Casimir inequalities for a spin-(1, ½, 1, ½) Heisenberg strip with four sites, one triangle and one pentagon per cell

Each cell n ∈ ℤ has spins aₙ, bₙ, cₙ and dₙ of lengths 1, ½, 1 and ½ (ħ = 1), and

H = Σₙ [aₙ·bₙ + aₙ·cₙ + cₙ·aₙ₊₁ + aₙ·aₙ₊₁ + bₙ·dₙ + dₙ·bₙ₊₁].

Bound the ground-state energy per cell, e, in exact rationals by adding angular momenta.

Bounds and percentage ranges are rounded outwards (lower ends down, upper ends up), but a fraction's decimal after ≈ is rounded to the nearest. The gap and percentages come from the printed bounds.

Averaged over n, let x = ⟨aₙ·bₙ⟩, y = ⟨aₙ·cₙ + cₙ·aₙ₊₁⟩/2, z = ⟨aₙ·aₙ₊₁⟩ and u = ⟨bₙ·dₙ + dₙ·bₙ₊₁⟩/2, so that e = x + 2y + z + 2u. A block here is two groups of spins, with one coupling inside each and one between them. The pairs in a group of total length A add up to [A(A + 1) − Σs(s + 1)]/2, and groups of lengths A ≥ B have a scalar product in [−B(A + 1), AB]. A block's lowest level, averaged over its images under the lattice's symmetries, is a linear inequality on the means, and a linear program combines these.

Single bonds give x ≥ −1, y ≥ −2, z ≥ −2 and u ≥ −3/4, so e ≥ −1 − 4 − 2 − 3/2 = −17/2 = −8.5.

Blocks of three spins:
- b₂·(d₁ + a₂) ≥ −½×(3/2 + 1), so x + u ≥ −5/4 (the last optimum had −7/4).
- (a₁ + c₁ + a₂)² ≥ 0 puts its three pairs' sum at or above (0 − 3×2)/2, so 2y + z ≥ −3 (was −6).
- d₁·(b₁ + b₂) ≥ −½×(1 + 1), so u ≥ −1/2 (was −3/4).
Then e = (x + u) + (2y + z) + u ≥ −5/4 − 3 − 1/2 = −19/4 = −4.75. An optimal point is x = −3/4, y = −1, z = −1, u = −1/2.

Blocks of four spins:
- b₂·(d₁ + a₂ + d₂) ≥ −½×(2 + 1), so x + 2u ≥ −3/2 (was −7/4).
Then e = (x + 2u) + (2y + z) ≥ −3/2 − 3 = −9/2 = −4.5. An optimal point is x = −1, y = −1, z = −1, u = −1/4. Such blocks of five or six gain nothing in x, y, z and u alone.

Bring in the uncoupled p = ⟨cₙ·cₙ₊₁⟩, q = ⟨aₙ·cₙ₊₁ + cₙ·aₙ₊₂⟩/2 and r = ⟨aₙ·aₙ₊₂⟩, which must cancel in the end:
- With a₁ + a₂ of length 0, 1 or 2, 2 c₁·(a₁ + a₂) + a₁·a₂ is at least 0 − 2 = −2, −4 − 1 = −5 or −6 + 1 = −5, so 4y + z ≥ −5.
- With a₁ + c₁ + c₂ + a₃ of length 0, 1, 2, 3 or 4, 2 a₂·(a₁ + c₁ + c₂ + a₃) + a₁·c₁ + a₁·c₂ + a₁·a₃ + c₁·c₂ + c₁·a₃ + c₂·a₃ is at least −4, −7, −7, −6 or −4, so 6y + 4z + p + 2q + r ≥ −7.
- With a₁ + c₁ and c₂ + a₃ of lengths (0, 0), (0, 1), (0, 2), (1, 0), (1, 1), (1, 2), (2, 0), (2, 1) or (2, 2), −3 (a₁ + c₁)·(c₂ + a₃) + a₁·c₁ + 3 c₂·a₃ is at least −8, −5, 1, −7, −7, −4, −5, −8 or −8, so 4y − 3p − 6q − 3r ≥ −8.
Then e = (x + 2u) + (1/13)(4y + z) + (3/13)(6y + 4z + p + 2q + r) + (1/13)(4y − 3p − 6q − 3r) ≥ −3/2 − 5/13 − 21/13 − 8/13 = −107/26 ≈ −4.1154. An optimal point is x = −1, y = −31/26, z = −3/13, u = −1/4, p = 1, q = −5/13, r = 11/13.

All two-group blocks of up to six among nine consecutive spins (ordered a₁, b₁, c₁, d₁, a₂, …), with 22 unknowns, give e ≥ −3.9915 from 18 inequalities, a separate certificate that is not printed. The uncoupled p, q and r were picked with hindsight, by trying subsets of the means in this program's certificate.

From above, take products of blocks in which two groups at full length are coupled to their least total spin. The projection theorem gives the moments, and a bond between blocks has their product. Periods of 1 and 2 cells were searched.
- Single spins, repeated every cell: point a₁, d₁ up and b₁, c₁ down. Then x = −1/2, y = −1, z = 1 and u = −1/4, so e ≤ −2.
- Pairs, repeated every cell: couple a₁ with c₁ to a singlet, so that ⟨a₁·c₁⟩ = −2; couple b₁ with d₁ to a singlet, so that ⟨b₁·d₁⟩ = −3/4. Then x = 0, y = (−2 + 0)/2 = −1, z = 0 and u = (−3/4 + 0)/2 = −3/8, so e ≤ −11/4 = −2.75.
- Up to five spins, repeated every cell: couple c₁ + b₂ (spin 3/2) with d₁ + a₂ (spin 3/2) to a singlet, so that, for example, ⟨c₁·a₂⟩ = −5/3, ⟨d₁·b₂⟩ = −5/12 and ⟨c₁·d₁⟩ = −5/6. Then x = −5/6, y = (0 − 5/3)/2 = −5/6, z = 0 and u = (0 − 5/12)/2 = −5/24, so e ≤ −35/12 ≈ −2.9167.

Numerically, locally translation-invariant density matrices on 9 spins certify e ≥ −3.591 (2 s for the best cluster tried), and a matrix-product state of bond dimension 32 certifies e ≤ −3.504 (1 s). The gap between the rational bounds −3.9915 (from all two-group blocks) and −35/12 is 1.07, about 31% of |e| ≈ 3.504. By the numerical bounds, the rational lower bound's own error is 37 to 46% of that gap.

The matrix-product state has x = −0.581, y = −1.145, z = 0.095, u = −0.364, p = 0.354, q = 0.051 and r = −0.010 (uncertified). Its excess over −107/26 is the sum of each inequality's slack times its multiplier:

inequality | slack | multiplier | product
x + 2u ≥ −3/2 | 0.191 | 1 | 0.191
4y + z ≥ −5 | 0.515 | 1/13 | 0.040
6y + 4z + p + 2q + r ≥ −7 | 0.956 | 3/13 | 0.221
4y − 3p − 6q − 3r ≥ −8 | 2.082 | 1/13 | 0.160

These products, from the rounded means, add up to 0.612.

With coupling J on the u bonds, e = x + 2y + z + 2Ju. Leaving out the uncoupled pairs, the inequalities above give:

J | optimal x, y, z, u | e ≥
0 to 1 | −1, −1, −1, −1/4 | −4 − (1/2)J
1 to 4 | −1/2, −1, −1, −1/2 | −7/2 − J